Bound states of a network with five attractive vertices and two leads

The wires are AB, AH, BC, CD, EF, GI, GJ, JK of length 1; CE, CL, EG, FH, KL of length 2. Half-infinite leads start at E and F. A continuous ψ has the energy ∫ψ′² + Σαψ(vertex)², with α = −1 at A, H, I, J and K; α = 0 at C, D, E and F; α = 2 at B, G and L. Count the levels λ = −κ² below the continuum, and bound them.

Bounds on λ and κ are rounded outwards (lower ones down, upper ones up), and for the supersolution κ coth κℓ is rounded down and κ/sinh κℓ up. Percentages and factors come from the printed bounds, and are rounded up.

For given vertex values, named after the vertices, the least energy is approached with ψ linear on the wires and nearly constant on the leads:

A² + 4B² + 3C² + D² + 2E² + 3F²/2 + 9G²/2 + H²/2 + J² + K²/2 + 3L² − 2AB − 2AH − 2BC − 2CD − CE − CL − 2EF − EG − FH − 2GI − 2GJ − 2JK − KL
= (D − C)² + (A − B − H)² + 3(B − C/3 − H/3)² + (3/2)(F − 2E/3 − H/3)² − (H + C/3 + E/3)² + (16/9)(C − 7E/32 − 9L/32)² + (87/64)(E − 32G/87 − 7L/87)² + (J − G − K)² − (1/2)(K + 2G + L)² + (583/174)(L + 167G/583)² + (2939/583)(G − 583I/2939)² − (583/2939)I².

With three negative squares, there are exactly three negative levels.

Cutting every wire at its midpoint lowers all levels, and forcing ψ = 0 at a vertex's neighbours raises the lowest. Either way, each attractive vertex is left at the centre of a star, whose κ solves one equation.

vertex | cut star | pinned star
A, J | κ[2 tanh(κ/2)] = 1, κ ≤ 1.044 | unbound: Σ1/ℓ = 2 ≥ 1
H, K | κ[tanh(κ/2) + tanh(κ)] = 1, κ ≤ 0.888 | unbound: Σ1/ℓ = 3/2 ≥ 1
I | κ[tanh(κ/2)] = 1, κ ≤ 1.544 | unbound: Σ1/ℓ = 1 ≥ 1

So λ₁ ≥ −2.39. No pinned star binds, though the network does.

For given vertex values, the least energy plus κ²∫ψ² is a quadratic form. Its matrix Q has the diagonal α + κ×(leads) + Σκ coth κℓ and the off-diagonals −κ/sinh κℓ. At κ = 0.81, (κ coth κℓ, κ/sinh κℓ) is (1.209, 0.899) for ℓ = 1; (0.876, 0.334) for ℓ = 2. Rounded down and applied to (4, 2, 2, 2, 3, 2, 23, 4, 100, 33, 29, 3), Q gives

A: 1.418×4 − 0.899×(2 + 4) = 0.278
B: 4.418×2 − 0.899×(4 + 2) = 3.442
C: 4.170×2 − 0.899×(2 + 2) − 0.334×(3 + 3) = 2.74
D: 1.209×2 − 0.899×2 = 0.62
E: 3.771×3 − 0.334×(2 + 23) − 0.899×2 = 1.165
F: 2.895×2 − 0.899×3 − 0.334×4 = 1.757
G: 5.294×23 − 0.334×3 − 0.899×(100 + 33) = 1.193
H: 1.085×4 − 0.899×4 − 0.334×2 = 0.076
I: 0.209×100 − 0.899×23 = 0.223
J: 1.418×33 − 0.899×(23 + 29) = 0.046
K: 1.085×29 − 0.899×33 − 0.334×3 = 0.796
L: 3.752×3 − 0.334×(2 + 29) = 0.902

Such a positive vector with no negative row (a supersolution) makes Q positive semidefinite, so λ₁ ≥ −0.6561. In general Q has one negative pivot for each level below −κ². Take the pivots from A to L.

At κ = 0.801 they are 1.41, 3.84, 3.94, 0.999, 3.71, 2.66, 5.25, 0.364, 0.051, 0.784, 0.040, 0.784, and at 0.8 the negative one is L's −0.55, so −0.6417 ≤ λ₁ ≤ −0.6400.
At κ = 0.651 they are 1.27, 3.59, 3.54, 0.892, 3.25, 2.28, 4.98, 0.0022, −0.045, 1.83, 0.418, 2.95, and at 0.65 the negative ones are H's −0.00021 and K's −0.0083, so −0.4239 ≤ λ₂ ≤ −0.4225.
At κ = 0.511 they are 1.17, 3.39, 3.23, 0.801, 2.85, 1.94, 4.76, −0.335, −0.107, 1.33, 0.056, 0.102, and at 0.51 the negative ones are H's −0.34, I's −0.11 and L's −0.026, so −0.2612 ≤ λ₃ ≤ −0.2601.

Against those upper bounds, κ² of the deepest cut stars overstates the binding energies by at most a factor of 3.8, a factor of 2.6 and a factor of 4.2, and the supersolution, with κ set just above the numerical ground state's, overstates the first by at most 2.6%.